Glauber dynamics of a lattice gas on the ruby lattice 3.4.6.4

Every site of the ruby lattice 3.4.6.4 (each site has 2 hexagon bonds and 2 triangle bonds) has a particle (●) or none (○). A configuration's weight has a factor 3 per hexagon bond with both ends occupied, 1/2 per triangle bond with both ends occupied and 2/3 per particle. At rate 1 each site is redrawn given the rest. Bound the generator's least nonzero decay rate Δ, for all large periodic systems whose sides are multiples of 6 cells.

All bounds and ranges are rounded outwards (lower limits down, upper ones up). The percentage width comes from the printed bounds.

Dobrushin's bound. A one-site difference between two coupled copies heals at rate 1. It spreads to a neighbour no faster than its influence, the total variation by which it changes that neighbour's law. So Δ ≥ 1 − Σ influence. Throughout, outside neighbours are treated as independent, even if shared or adjacent, which only adds cases. A site's law, as one neighbour (the partner) changes, with one row for each value of its odds:
other neighbours | odds ●:○ without the partner | P(●) if the partner is ●, ○ | influence
hexagon bond:
hexagon ●, triangle ●● | 1:2 | 3/5, 1/3 | 4/15
hexagon ●, triangle ●○ | 1:1 | 3/4, 1/2 | 1/4
hexagon ●, triangle ○○ | 2:1 | 6/7, 2/3 | 4/21
hexagon ○, triangle ●● | 1:6 | 1/3, 1/7 | 4/21
hexagon ○, triangle ●○ | 1:3 | 1/2, 1/4 | 1/4
hexagon ○, triangle ○○ | 2:3 | 2/3, 2/5 | 4/15
triangle bond:
hexagon ●●, triangle ● | 3:1 | 3/5, 3/4 | 3/20
hexagon ●●, triangle ○ | 6:1 | 3/4, 6/7 | 3/28
hexagon ●○, triangle ● | 1:1 | 1/3, 1/2 | 1/6
hexagon ●○, triangle ○ | 2:1 | 1/2, 2/3 | 1/6
hexagon ○○, triangle ● | 1:3 | 1/7, 1/4 | 3/28
hexagon ○○, triangle ○ | 2:3 | 1/4, 2/5 | 3/20
Here 1 − (2·4/15 + 2·1/6) gives Δ ≥ 2/15.

Pairs. Minus the generator is a sum H of projectors hₓ = 1 − (conditional average over site x), which commute unless adjacent, so H² ≥ H + Σ{h,h′} over bonds. Also {h,h′} ≥ −c(h + h′), with c the two sites' maximal correlation given the rest. The largest distinct values:
bond | their odds without each other | joint weights | c²
hexagon | 1:2, 1:2 | [[3,2], [2,4]] | 8²/(5·6·5·6) = 16/225
triangle | 1:1, 1:1 | [[1,2], [2,2]] | 2²/(3·4·3·4) = 1/36
So the largest c on each bond equals the largest influence, and this gains nothing on Dobrushin.

The coefficient of h may depend on the other sites, which h leaves alone. An exact check shows {h,h′} + ah + a′h′ ≥ 0 with these a, listed by the site's odds without its partner, for partner ●, ○:
hexagon bond: 1:2 → 0.26, 0.29; 2:1 → 0.29, 0.17; 1:6 → 0.17, 0.29; 1:3 → 0.24, 0.28; 2:3 → 0.29, 0.26; 1:1 → 0.28, 0.24
triangle bond: 3:1 → 0.15, 0.16; 6:1 → 0.11, 0.12; 1:1 → 0.18, 0.17; 2:1 → 0.17, 0.18; 1:3 → 0.12, 0.11; 2:3 → 0.16, 0.15
Over its bonds, a site's a add up, for example, to 2·0.26 + 2·0.15 = 0.82 amid hexagon ●●, triangle ●●; 2·0.28 + 0.16 + 0.11 = 0.83 amid hexagon ●●, triangle ●○; 0.29 + 0.17 + 2·0.18 = 0.82 amid hexagon ●○, triangle ●●; 0.24 + 0.24 + 0.17 + 0.17 = 0.82 amid hexagon ●○, triangle ●○; 0.17 + 0.29 + 2·0.18 = 0.82 amid hexagon ●○, triangle ○○; 2·0.28 + 0.11 + 0.16 = 0.83 amid hexagon ○○, triangle ●○; 2·0.26 + 2·0.15 = 0.82 amid hexagon ○○, triangle ○○. The largest possible sum is 0.83, so Δ ≥ 0.17.

Clusters. A semidefinite program shares the products in H² among the bonds and the connected sets of k sites, so that each set's Σb{h,h′} + Σah is ≥ 0 for every boundary. Then Δ ≥ 1 − Σa, summed over the sets that contain a site.
k | shapes | boundary cases | Δ ≥ (each a constant) | Δ ≥ (each a depends on the neighbours) | unknowns in the latter | seconds
2 | 2 | 42 | 0.133 | 0.197 | 24 | 0.03
3 | 3 | 259 | 0.316 | 0.357 | 100 | 0.3
4 | 7 | 1645 | 0.337 | 0.361 | 273 | 15
Without the positive products of non-neighbours, k = 4 gives 0.358.

Upper bound. Δ ≤ ⟨H²⟩/⟨H⟩ for any test function. Take Σεₓuₓ, with u = 1, 0 on ●, ○ and ε having phases in multiples of π/3 whose differences have mean cosine 1 on hexagon bonds and −1/2 on triangle bonds (averaging over the pattern's symmetric images gives every such bond that mean). With dₓ = hₓuₓ, the ratio is 1 + 2Σ_bonds Re(ε*ε′)⟨dd′⟩/Σ_sites |ε|²⟨d²⟩. Each average lies between its extremes over all boundary conditions of a surrounding patch:
patch | ⟨d²⟩ | ⟨dd′⟩ hexagon | ⟨dd′⟩ triangle | Δ ≤
8 sites (0.01 s) | 0.191 to 0.214 | −0.052 to −0.0441 | 0.0274 to 0.0322 | 0.460
10 sites (0.01 s) | 0.196 to 0.211 | −0.0506 to −0.0452 | 0.0282 to 0.0311 | 0.438
14 sites (0.02 s) | 0.202 to 0.209 | −0.0501 to −0.0472 | 0.0289 to 0.0306 | 0.411
20 sites (0.4 s) | 0.204 to 0.207 | −0.0495 to −0.0486 | 0.0294 to 0.0302 | 0.389
Per cell, the last is 1 + (−12·0.0486 − 6·0.0294)/(6·0.207). So 0.361 ≤ Δ ≤ 0.389, a width of 7.2% of the upper bound.